Three to six bosons of nucleon mass with a two-Yukawa force: energy bounds

N bosons of nucleon mass move in the three-dimensional continuum at zero total momentum, with H = Σpᵢ²/2m + Σv(rᵢⱼ) and
v(r) = 400 exp(−3.5r)/r − 89.8 exp(−0.7r)/r.
Energies are in MeV and lengths in fm, with ħ²/m = 41.47. N = 3 and 4 model the triton and ⁴He, whose spin and isospin allow a symmetric function of space; N = 5 and 6 are not nuclei. Bound the ground-state energy E for N = 3 to 6, and decide which clusters are stable.

Bounds and ranges are rounded outwards (lower ends down, upper ends up), with pair levels rounded down, and ⟨h⟩ and its terms up. Percentages come from the printed numbers, and those after ≤ are rounded up.

Pair bounds. E is at least the number of pairs times the lowest level of h = −a∇² + v. Dropping each pair's overall motion gives a = 41.47/(N − 1); the Hall–Post identity Σ(pᵢ − pⱼ)² = NΣpᵢ² − (Σpᵢ)² drops nothing and gives a = 82.94/N. From above, exp(−Σrᵢⱼ²/2Ns) gives each pair ⟨h⟩ = 3a/4s + ⟨v⟩. Percentages are gaps to the best upper bound, relative to its size.

N = 3. With a = 20.735, E ≥ 3 × (−3.386) = −10.158 (156%); with a ≈ 27.65, E ≥ 3 × (−1.644) = −4.932 (24%, 0.02 s). At s = 4.52, E ≤ 3 × (4.588 − 5.120) = −1.596; a function of Σrᵢⱼ² reaches −2.655.

N = 4. With a ≈ 13.82, E ≥ 6 × (−6.38) = −38.28 (127%); with a = 20.735, E ≥ 6 × (−3.39) = −20.34 (20%, 0.01 s). At s = 2.9, E ≤ 6 × (5.363 − 7.355) = −11.952; a function of Σrᵢⱼ² reaches −12.814.

N = 5. With a ≈ 10.37, E ≥ 10 × (−8.67) = −86.70 (110%); with a = 16.588, E ≥ 10 × (−4.98) = −49.80 (20%, 0.02 s). At s = 2.32, E ≤ 10 × (5.363 − 8.559) = −31.960; a function of Σrᵢⱼ² reaches −32.580.

N = 6. With a = 8.294, E ≥ 15 × (−10.46) = −156.90 (100%); with a ≈ 13.82, E ≥ 15 × (−6.38) = −95.70 (22%, 0.02 s). At s = 2.02, E ≤ 15 × (5.133 − 9.288) = −62.325; a function of Σrᵢⱼ² reaches −62.778.

Upper bounds from sums of K Gaussians exp(−Σcᵢⱼrᵢⱼ²), symmetrized as needed:
system | K | E ≤ | gap to the best lower bound | time
N = 3 | 1 | −1.598 | 84% | 0.02 s
N = 3 | 4 | −3.860 | 27% | 0.1 s
N = 3 | 12 | −3.968 | 24% | 0.5 s
N = 3 | 32 | −3.971 | 24% | 4.4 s
N = 4 | 1 | −11.95 | 50% | 0.02 s
N = 4 | 4 | −16.77 | 21% | 0.5 s
N = 4 | 10 | −16.89 | 20% | 2.5 s
N = 4 | 24 | −16.90 | 20% | 18 s
N = 5 | 1 | −31.96 | 43% | 0.05 s
N = 5 | 2 | −40.24 | 23% | 1.2 s
N = 5 | 6 | −41.27 | 21% | 8.8 s
N = 5 | 14 | −41.36 | 20% | 62 s
N = 6 | 1 | −62.34 | 43% | 0.4 s
N = 6 | 2 | −76.72 | 24% | 15 s
N = 6 | 4 | −77.71 | 23% | 65 s
N = 6 | 7 | −78.27 | 22% | 176 s
Temple's inequality is not used, as it needs ⟨H²⟩, which for this potential and these states was not available in closed form.

Uncertified moments, in h's lowest level / in the last trial state:
N | ⟨T⟩ | rms r | R: probability of r < R
3 | 15.78 / 15.36 | 4.212 / 3.990 | 1.4: 0.107 / 0.095; 3: 0.491 / 0.477; 7.9: 0.950 / 0.968
4 | 40.43 / 38.16 | 2.999 / 2.913 | 1.1: 0.090 / 0.078; 2.3: 0.491 / 0.457; 5.4: 0.951 / 0.968
5 | 74.55 / 67.15 | 2.494 / 2.509 | 1: 0.089 / 0.078; 2: 0.497 / 0.441; 4.3: 0.947 / 0.957
6 | 117.2 / 100.3 | 2.210 / 2.297 | 0.97: 0.099 / 0.085; 1.8: 0.489 / 0.413; 3.8: 0.951 / 0.952
Dividing ⟨h⟩'s excess by h's even-parity gap bounds the chance that a pair is outside that level: (−1.3236 + 1.644)/1.644 ≤ 20% for N = 3, (−2.816 + 3.39)/3.39 ≤ 17% for N = 4, (−4.136 + 4.98)/4.98 ≤ 17% for N = 5 and (−5.218 + 6.38)/6.38 ≤ 19% for N = 6.

Results. Two particles have energy in [−0.14752, −0.14751] MeV. For N = 3, −4.932 ≤ E ≤ −3.971: it is 3.82 to 4.79 MeV below its lowest break-up threshold. For N = 4, −20.34 ≤ E ≤ −16.90: it is 11.9 to 16.4 MeV below its lowest break-up threshold. For N = 5, −49.80 ≤ E ≤ −41.36: it is 21 to 33 MeV below its lowest break-up threshold. For N = 6, −95.70 ≤ E ≤ −78.27: it is 28 to 55 MeV below its lowest break-up threshold.